Choosing moments to bound the energy of a C₁₂H₁₂ cation with one pentagon in the Hubbard model

The neutral parent is C₁₂H₁₂, with the SMILES C=CC(C=C)=CC=C1C=CC=C1. Its 12 carbons, numbered in that order, have one π orbital each, and the 12 bonds are 1–2–3–4–5, 6–7–…–12, 3–6 and 8–12. The Hamiltonian is H = −t Σ hᵢⱼ + U Σ nᵢ↑nᵢ↓, where hᵢⱼ = Σσ (c†ᵢσ cⱼσ + h.c.) hops along a bond. Here t = 1 and U = 6, so energies are in units of t.

E₀ is the lowest energy of this finite lattice model with 11 π electrons. Which of 10 families of constraints raise a lower bound on it most?

Bounds are rounded outwards (lower ones down, upper ones up), and in the table of candidates, shares between 1.5% and 2% are rounded down. Unless stated otherwise, gaps and percentages come from the printed numbers.

The Hückel levels are −2.195, −1.952, −1.221, −1, −0.618, −0.567, 0.096, 0.925, 1, 1.618, 1.817 and 2.097, so 11 free electrons leave an open shell, with one in the orbital at −0.567, at a total of −14.54. With the interaction, the best determinant found gives E₀ ≤ −4.787, and a Lanczos vector of spin 1/2 over 731,808 determinants gives E₀ ≤ −6.384. Their difference, 1.597, serves as the correlation energy.

A ground state chosen with total Sᶻ = ½ makes the matrix ⟨A†B⟩ positive semidefinite for A, B in any list of operators, and has ⟨A†(Σnᵢ − 11)⟩ = ⟨A†(Sᶻ − ½)⟩ = 0, so the least ⟨H⟩ under these conditions is a lower bound. The first list has 1, cᵢσ, nᵢ, nᵢ↑nᵢ↓, cᵢ↑cᵢ↓, the spins Sᵢ and their adjoints. Averaging over the four permutations of the atoms that preserve H leaves 454 unknown moments, and the bound is −14.522. No state has the optimal moments found. They make atom 10 empty, single and double with probabilities p₀ = 0.000, p₁ = 1.000 and p₂ = 0.000, for which Cauchy–Schwarz limits √(⟨h₉,₁₀⟩² + ⟨h₁₀,₁₁⟩²) to √(8p₁)(√p₀ + √p₂) = 0.00, yet they have √(1.412² + 1.022²) = 1.74.

At atom 3 the equations of motion are
  [c₃↑, H] = −c₂↑ − c₄↑ − c₆↑ + 6n₃↓c₃↑,
  [n₃↓c₃↑, H] = 6n₃↓c₃↑ − (n₃↓c₂↑ − S⁻₃c₂↓ + c†₂↓c₃↑c₃↓) − (n₃↓c₄↑ − S⁻₃c₄↓ + c†₄↓c₃↑c₃↓) − (n₃↓c₆↑ − S⁻₃c₆↓ + c†₆↓c₃↑c₃↓).
They suggest some of these 10 candidates, each taken together with adjoints, spin-rotated images and i ↔ j:
- Hubbard operators: nᵢ↓cᵢ↑ on the 12 atoms
- bond hops: c†ᵢσ cⱼσ′ on the 12 bonds
- bond pairs: cᵢσ cⱼσ′ on the 12 bonds
- spin-dressed electrons: Sᶻᵢcⱼ↑ + S⁻ᵢcⱼ↓ on the 12 bonds
- charge-dressed electrons: nᵢcⱼ↑ on the 12 bonds
- assisted hops: Σσ (nᵢ,−σ − ½)c†ᵢσ cⱼσ on the 12 bonds
- spin-dressed Hubbard operators: Sᶻᵢ(nⱼ↓ − ½)cⱼ↑ + S⁻ᵢ(nⱼ↑ − ½)cⱼ↓ on the 12 bonds
- distant pair dressings: c†ₖ↓cᵢ↑cᵢ↓ on the 14 pairs i, k two bonds apart
- distant hops: c†ᵢσ cₖσ′ on the 14 pairs i, k two bonds apart
- two-site density matrices: ρ ⪰ 0 on the 12 bonds

Each round tries every candidate left. The table gives the share of the remaining gap that it closes, and the best is kept. A row ends when its family is kept, and too large means over 3500 moments. We stop after five rounds. Figures for sets whose bounds aren't printed use unrounded values.

candidate | round 1 | round 2 | round 3 | round 4 | round 5
Hubbard operators | 79%
bond hops | 72% | 2% | 3% | 9% | 1.8%
bond pairs | 51% | 0% | 0% | 0% | 0%
spin-dressed electrons | 0% | 47%
charge-dressed electrons | 52% | 12% | 10% | too large | too large
assisted hops | 54% | 6% | 1% | 13% | <0.1%
spin-dressed Hubbard operators | 0% | 10% | 20%
distant pair dressings | 1% | 3% | 4% | too large | too large
distant hops | 0.4% | 0% | 3% | 8% | 3%
two-site density matrices | 48% | 16% | 3% | 26%

round | added | moments | largest block | seconds for the kept set | E₀ ≥ | gap/correlation energy
1 | Hubbard operators | 650 | 23 | 0.3 | −8.110 | 108%
2 | spin-dressed electrons | 1335 | 31 | 2.1 | −7.306 | 58%
3 | spin-dressed Hubbard operators | 2339 | 46 | 12 | −7.124 | 46%
4 | two-site density matrices | 2339 | 46 | 7.2 | −6.932 | 34%
5 | distant hops | 3172 | 55 | 18 | −6.917 | 33%

The spin-dressed electrons work together with the Hubbard operators: they raise the bound by under 0.001 in round 1, but by 0.804 in round 2. Once the Hubbard operators are in, the gain from bond hops falls from 5.869 to 0.037. Leaving one family out of the final set multiplies its gap by 4.2 (Hubbard operators), 2.4 (spin-dressed electrons), 1.61 (spin-dressed Hubbard operators), 1.28 (two-site density matrices) and 1.03 (distant hops).

Here are some uncertified moments of the optima found, beside the symmetry-averaged trial state's. Spin correlations are left out where the energy needn't fix them yet.

moment | round 1 | round 2 | round 5 | trial state
⟨n₁⟩ | 0.965 | 0.962 | 0.959 | 0.974
⟨n₂⟩ | 0.921 | 0.933 | 0.934 | 0.960
⟨n₃⟩ | 0.860 | 0.871 | 0.862 | 0.890
⟨n₆⟩ | 0.913 | 0.902 | 0.887 | 0.907
⟨n₇⟩ | 0.908 | 0.902 | 0.882 | 0.859
⟨n₈⟩ | 0.880 | 0.884 | 0.878 | 0.872
⟨n₉⟩ | 0.921 | 0.908 | 0.919 | 0.885
⟨n₁↑n₁↓⟩ | 0.029 | 0.033 | 0.035 | 0.037
⟨n₂↑n₂↓⟩ | 0.045 | 0.050 | 0.055 | 0.055
⟨n₃↑n₃↓⟩ | 0.043 | 0.052 | 0.061 | 0.059
⟨n₆↑n₆↓⟩ | 0.037 | 0.043 | 0.050 | 0.054
⟨n₇↑n₇↓⟩ | 0.037 | 0.043 | 0.047 | 0.045
⟨n₈↑n₈↓⟩ | 0.050 | 0.051 | 0.061 | 0.065
⟨n₉↑n₉↓⟩ | 0.037 | 0.038 | 0.046 | 0.033
⟨h₁₂⟩ | 1.047 | 1.022 | 1.023 | 1.044
⟨h₂₃⟩ | 0.847 | 0.804 | 0.778 | 0.628
⟨h₃₆⟩ | 0.851 | 0.841 | 0.904 | 0.908
⟨h₆₇⟩ | 0.969 | 0.937 | 0.966 | 0.893
⟨h₇₈⟩ | 0.866 | 0.861 | 0.892 | 0.879
⟨h₈₉⟩ | 0.835 | 0.759 | 0.772 | 0.752
⟨h₉,₁₀⟩ | 0.940 | 0.868 | 0.870 | 0.648
⟨S₁·S₂⟩ | – | −0.524 | −0.518 | −0.571
⟨S₂·S₃⟩ | – | −0.274 | −0.230 | −0.168
⟨S₃·S₆⟩ | – | −0.285 | −0.277 | −0.318
⟨S₆·S₇⟩ | – | −0.384 | −0.348 | −0.286
⟨S₇·S₈⟩ | – | −0.330 | −0.282 | −0.240
⟨S₈·S₉⟩ | – | −0.261 | −0.237 | −0.190

With the multipliers checked in interval arithmetic, the families kept give −6.917 ≤ E₀ ≤ −6.384. For other values of U, here is the bracket with the first list and Hubbard operators, and the share of it that one more family closes.

U | 1 | 2 | 4 | 8 | 16
E₀ ≤ | −12.230 | −10.407 | −7.876 | −5.467 | −3.896
E₀ ≥ | −12.563 | −11.176 | −9.291 | −7.323 | −5.813
bond hops | 5% | 5% | 4% | 1% | 1%
bond pairs | 0% | 0% | 0% | 0% | 0.1%
spin-dressed electrons | 52% | 52% | 48% | 46% | 47%
charge-dressed electrons | 21% | 16% | 13% | 14% | 29%
assisted hops | 0.3% | 2% | 2% | 14% | 44%
spin-dressed Hubbard operators | 9% | 9% | 10% | 12% | 21%
distant pair dressings | 13% | 7% | 4% | 2% | 2%
distant hops | 0% | 0% | 0% | 0% | 0%
two-site density matrices | 6% | 6% | 9% | 24% | 50%